A spin-5 Bose gas with collision energies 6, 4, 1, 3, 0, 6: bounds for all particle numbers

N bosons of spin f = 5 share one spatial mode, so each has 11 states. With n_F the number of pairs of total spin F = 0, 2, 4, 6, 8, 10,
H = 6 n₀ + 4 n₂ + n₄ + 3 n₆ + 6 n₁₀.
Bound the ground-state energy E_N for every N, and the energy per pair e = lim 2E_N/N².

Bounds are rounded outwards (lower ones down, upper ones up), and the certificate's constant down. Gaps and percentages come from the printed numbers, and pair fractions are rounded to sum to 1.

The energy per pair is linear in the fractions x_F of pairs with each F, and any condensate bounds it from above. In one Zeeman state the x_F are squared Clebsch–Gordan coefficients, and the energies are about 6 for |5⟩, 3.158 for |4⟩, 3.496 for |3⟩, 3.013 for |2⟩, 3.389 for |1⟩ and 3.628 for |0⟩. The lowest has x = (0, 0, 35/143, 168/935, 252/1235, 120/323). Among all superpositions of two Zeeman states, the following have the two lowest interior minima. The state √p |4⟩ + √(1 − p) |−1⟩ has at most (60/19) p² + 3.3889 (1 − p)² + 1.5375 p(1 − p), which is at most 2.019 at p = 0.523. The state √p |4⟩ + √(1 − p) |−2⟩ has at most (60/19) p² + 3.0129 (1 − p)² + 3.3385 p(1 − p), which is at most 2.376 at p = 0.474. Varying all 11 amplitudes gives e ≤ 1.966, with x ≈ (0, 0.05782, 0.25150, 0.05434, 0.41633, 0.22001).

For k = 1, …, 10, the rank-k multipole's square, N + 2 Σ R_k(F) n_F with the 6j symbol R_k(F) = 11{5 5 F; 5 5 k}, isn't negative. So G_k = Σ R_k(F) x_F ≥ −1/(N − 1), which tends to 0. Minimizing over the x_F under such conditions bounds e from below. Start from e ≥ 0 at x₈ = 1, and each time impose the violated one that gains most. Bounds come from the unrounded minima.
1. G₂ = (390 x₀ + 277 x₂ + 60 x₄ − 149 x₆ − 174 x₈ + 225 x₁₀)/390 is −29/65 there. Imposing G₂ ≥ 0 gives e ≥ 0.743, at x₄ = 29/39 and x₈ = 10/39. In its place, G₃ (which was −0.34) would give 0.534.
2. G₁ = (−30 x₀ − 27 x₂ − 20 x₄ − 9 x₆ + 6 x₈ + 25 x₁₀)/30 is −4/9 there. Imposing G₁ ≥ 0 gives e ≥ 1.647, at x₄ = 5/13, x₈ = 100/247 and x₁₀ = 4/19. In its place, G₄ (which was −0.30) would give 1.208 and G₇ (which was −0.26) would give 1.119.
3. G₄ = (234 x₀ + 36 x₂ − 107 x₄ + 36 x₆ + 36 x₈ + 36 x₁₀)/234 is −0.0812 there. Imposing G₄ ≥ 0 gives e ≥ 1.724, at x₀ ≈ 0.043, x₄ ≈ 0.312, x₈ ≈ 0.453 and x₁₀ ≈ 0.192. In its place, G₇ (which was −0.090) would give 1.714.
4. G₃ = (−2730 x₀ − 1232 x₂ + 805 x₄ + 1036 x₆ − 924 x₈ + 900 x₁₀)/2730 is −0.041 there. Imposing G₃ ≥ 0 gives e ≥ 1.891, at x₀ ≈ 0.0364, x₄ ≈ 0.3021, x₆ ≈ 0.0481, x₈ ≈ 0.4089 and x₁₀ ≈ 0.2045. In its place, G₇ (which was −0.096) would give 1.729.
5. G₇ = (−6630 x₀ + 3366 x₂ − 2720 x₄ + 2439 x₆ + 1089 x₈ + 25 x₁₀)/6630 is −0.0747 there. Imposing G₇ ≥ 0 gives e ≥ 1.950, at x₀ ≈ 0.009, x₂ ≈ 0.053, x₄ ≈ 0.264, x₆ ≈ 0.064, x₈ ≈ 0.405 and x₁₀ ≈ 0.205.
All 10 now hold. As Σ x_F = 1,
6 x₀ + 4 x₂ + x₄ + 3 x₆ + 6 x₁₀ ≥ 1.9503 + 3.597 G₂ + 0.01762 G₁ + 4.906 G₄ + 3.646 G₃ + 0.7899 G₇,
so for every N, 1.9503 N(N − 1) − 12.95652 N ≤ 2E_N ≤ 1.966 N(N − 1). This certificate is rounded.

Unrounded, the best condensate has, for k ≤ 8, G₁ ≈ 0.031, G₂ ≈ 0.00018, G₃ ≈ 0.00031, G₄ ≈ 0.00015, G₅ ≈ 0.24, G₆ ≈ 0.16, G₇ ≈ 0.015, G₈ ≈ 0.052. With its energy rounded up to 1.966, the excess of 0.0157 over 1.9503 comes from the certificate's terms (multiplier times value in the unrounded state), led by 0.7899·0.0154 for G₇ (77%), 3.646·0.000308 for G₃ (7%), 4.906·0.000153 for G₄ (5%), 3.597·0.000178 for G₂ (4%) and 0.01762·0.0306 for G₁ (3%). The other 4% is rounding.

Any q of the bosons have at least the q-particle ground energy, so that energy per pair also bounds e. It can be taken for the plain H, or after subtracting the best multiples of the G_k.
q | levels | e ≥, plain | e ≥, with G_k | gap | time
2 | 6 | 0.000 | 1.950 | 1.5% | 1 ms
3 | 18 | 0.575 | 1.950 | 1.5% | 0.1 s
4 | 55 | 0.940 | 1.950 | 1.5% | 0.2 s
6 | 338 | 1.119 | 1.950 | 1.5% | 0.5 s
Gaps are shares of 100/33 − 1.966, the gain over the mean pair energy. So 1.950 ≤ e ≤ 1.966. With the energy capped at that upper bound, the linear program proves that the optimal condensate has x₀ ≤ 0.011 and a spin per boson, √(30 G₁), of at most 1.66.

At finite N, the bounds on E_N are:
N | ≥ (same certificate) | ≥ (linear program at this N) | ≤ (diagonalization) | ≤ (condensate)
5 | −12.9 | 3.2 | 11.2 | 19.7
6 | −9.7 | 6.1 | 16.8 | 29.5
8 | 2.7 | 19.5 | 40.8 | 55.1
9 | 11.9 | 29.4 | 54.7 | 70.8
12 | 50.9 | 69.3 | 106.5 | 129.8